Bounds on ground-state correlations in the depleted Kondo model on the honeycomb lattice at n = 3/2

Spin-½ electrons move on an infinite two-dimensional lattice with sites A and B in each cell. Each site i of kind B also has a localized spin ½, labelled i′. Each cell's bonds, with the far end's cell offset in brackets, are A–B, B–A(1,0), B–A(0,1). Each site has three bonds.

  H = −Σ_bonds t T_ij + Σ_sites J_K S_i·S_i′,

with T_ij = Σ_σ (c†_iσ c_jσ + h.c.), n_i = n_i↑ + n_i↓ and S_i the spin at i. Here t = 1; J_K = 0 on A; J_K = 4 on B. There are n = 3/2 electrons per site, or 3 per cell, and e is the ground-state energy per site. What can be proved about ⟨S(B00)·S(B00′)⟩ and ⟨d(B00)⟩, with d_i = n_i↑ n_i↓, and about other local means, in any ground state averaged over the translations and point symmetries of H? Sites are named by position, so B10 is site B of cell (1,0).

Bounds and proved ranges are rounded outwards (lower ends down, upper ends up), and a tiny safety margin can shift even round values. Percentages and ratios come from the printed numbers.

Averaging also over spin rotations changes none of the means bounded here. The state's expectation values (moments) have the given density, and obey four more kinds of constraint. Minimizing and maximizing a mean over all symmetric moments that do so is a semidefinite program, whose dual certifies the range.

Positivity: ⟨O†O⟩ ≥ 0 for every O on one bond, and for all linear combinations of the following. Operators are taken from windows: those of radius 0 to 2, counted in bonds, around the sites A00 B00 hold 2, 6 and 14 sites. The largest supplies c_i; {b_i, S_i′ c_i}. That of radius 1 supplies S_i; {n_i, n_i², S_i S_i′}; c_i c_i; c†_i c_j; c_i c_j; ñ_i c_j; S_i c_j; c†_i c_j c_j. Here a pair i, j is a bond; ñ_i = n_i − 1; b_iσ = (2n_i,−σ − 1)c_iσ. Adjoints and all spin components are included, and an index may be primed. Positivity is also imposed for all O on the sites A00 B00 A01 and B00 A01 B01. These involve 804 moments and give e ≥ −1.8976.

Energy: a ground state lies below every trial state. Uncorrelated sites, filled at random so as to minimize just the on-site terms, have energy −1.5. A Fermi sea among frozen local spins (hardly any net spin) gives e ≤ −1.2103. Separate strips holding 13/15 of the bonds, in matrix-product states of bond dimension 120, give e ≤ −1.8469. So the moments' energy is held below −1.8469.

Stationarity: ⟨[H, O]⟩ = 0 for every number-conserving O. A search among O of low degree gave 24 independent equations with no new moments, raising the bound to −1.8973. An example follows. We write S_ij = ½ c†_i σ c_j + h.c. (σ being the Pauli matrices).
O = Σ_σ c†_iσ c_jσ − h.c., with i = B10, j = A10, gives after merging equivalent terms
  −2⟨n(A10)⟩ + 2⟨n(B10)⟩ − 2⟨T(A10,A11)⟩ + 2⟨T(B00,B10)⟩ + 4⟨S(B10′)·S(A10,B10)⟩ = 0.
Without stationarity, the moments found at the lowest and highest ⟨S(B00)·S(B00′)⟩ make it −0.72 and 0.46.

Stability: the state is a ground state of H − μN for some chemical potential μ, so ⟨O†[H − μN, O]⟩ ≥ 0. This is imposed for linear combinations of one-site operators from the window of radius 1. Since μ is unknown, they have to conserve N. For Hermitian O it is the sum rule ⟨[O, [H, O]]⟩ ≥ 0, and with X_ij = Σ_σ (c†_iσ c_jσ + h.c.) n_i,−σ:
  O = n(B00) gives 3⟨T(A00,B00)⟩ ≥ 0;
  O = d(B00) gives 3⟨X(B00,A00)⟩ ≥ 0;
  O = Sᶻ(B00) gives 0.75⟨T(A00,B00)⟩ − (8/3)⟨S(B00)·S(B00′)⟩ ≥ 0.

The table has the proved ranges as constraints are added, and then as some are weakened again.
constraints | ⟨S(B00)·S(B00′)⟩ | ⟨d(B00)⟩ | seconds
single bonds and energy | −0.739 to −0.173 | 0.015 to 0.693 | <0.1
positivity and energy | −0.691 to −0.492 | 0.077 to 0.308 | 5
+ stationarity | −0.629 to −0.548 | 0.149 to 0.227 | 5
+ stability | −0.629 to −0.548 | 0.154 to 0.227 | 5
all four, with the mean-field ceiling −1.2103 | −0.629 to −0.156 | 0.153 to 0.587 | 4
no energy ceiling | −0.629 to 0.001 | 0.153 to 0.929 | 4
no energy ceiling and no stability | −0.629 to 0.188 | 0.125 to 0.949 | 5
For ⟨S(B00)·S(B00′)⟩, stationarity narrows the range by 59%. With no ceiling it is 7.8 times as wide, and there stability cuts 23% of the range. For ⟨d(B00)⟩, stationarity narrows the range by 66%, and stability then narrows it by 6.4%. With no ceiling it is 11 times as wide, and there stability cuts 5.8% of the range.

With all constraints, and P_ij = c†_i↑ c†_i↓ c_j↓ c_j↑ + h.c., the proved ranges are these, beside uncertified values.
mean | bonds apart | proved range | best trial state | mean field
⟨n(B00)⟩ | 0 | 1.148 to 1.215 | 1.153 | 1.403
⟨n(A00)⟩ | 0 | 1.785 to 1.852 | 1.847 | 1.597
⟨d(B00)⟩ | 0 | 0.154 to 0.227 | 0.155 | 0.440
⟨d(A00)⟩ | 0 | 0.794 to 0.856 | 0.852 | 0.638
⟨T(A00,B00)⟩ | 1 | 0.396 to 0.501 | 0.391 | 0.654
⟨T(B00,B10)⟩ | 2 | −0.134 to 0.046 | −0.023 | −0.231
⟨T(A00,A01)⟩ | 2 | −0.194 to −0.032 | −0.075 | −0.253
⟨S(B00)·S(B00′)⟩ | 0 | −0.629 to −0.548 | −0.630 | −0.115
⟨S(A00)·S(B00)⟩ | 1 | −0.022 to 0.010 | −0.003 | −0.036
⟨S(B00)·S(B10)⟩ | 2 | −0.079 to 0.069 | −0.001 | −0.031
⟨S(A00)·S(A01)⟩ | 2 | −0.038 to 0.023 | −0.0001 | −0.005
⟨S(B00′)·S(B10′)⟩ | 2 | −0.144 to 0.112 | −0.006 | −0.125
⟨n(A00) n(B00)⟩ | 1 | 2.069 to 2.133 | 2.088 | 2.172
⟨n(A00) n(A01)⟩ | 2 | 3.165 to 3.448 | 3.410 | 2.540
⟨n(B00) n(B10)⟩ | 2 | 1.293 to 1.523 | 1.328 | 1.961
⟨P(A00,B00)⟩ | 1 | −0.015 to 0.028 | 0.003 | 0.039

The sign of the spin correlation is antiferromagnetic for ⟨S(B00)·S(B00′)⟩, and left open for ⟨S(A00)·S(B00)⟩, ⟨S(B00)·S(B10)⟩, ⟨S(A00)·S(A01)⟩ and ⟨S(B00′)·S(B10′)⟩. The ranges prove, for instance, ⟨n(A00)⟩ > ⟨n(B00)⟩, ⟨d(A00)⟩ > ⟨d(B00)⟩ and ⟨n(A00) n(A01)⟩ > ⟨n(B00) n(B10)⟩. They exclude the mean-field value of 13 of these means. The best trial state, which need not be stationary or stable, lies outside the range for ⟨T(A00,B00)⟩ and ⟨S(B00)·S(B00′)⟩. The energy itself is known to 15% of the 0.3469 gained over the uncorrelated sites: −1.8973 ≤ e ≤ −1.8469.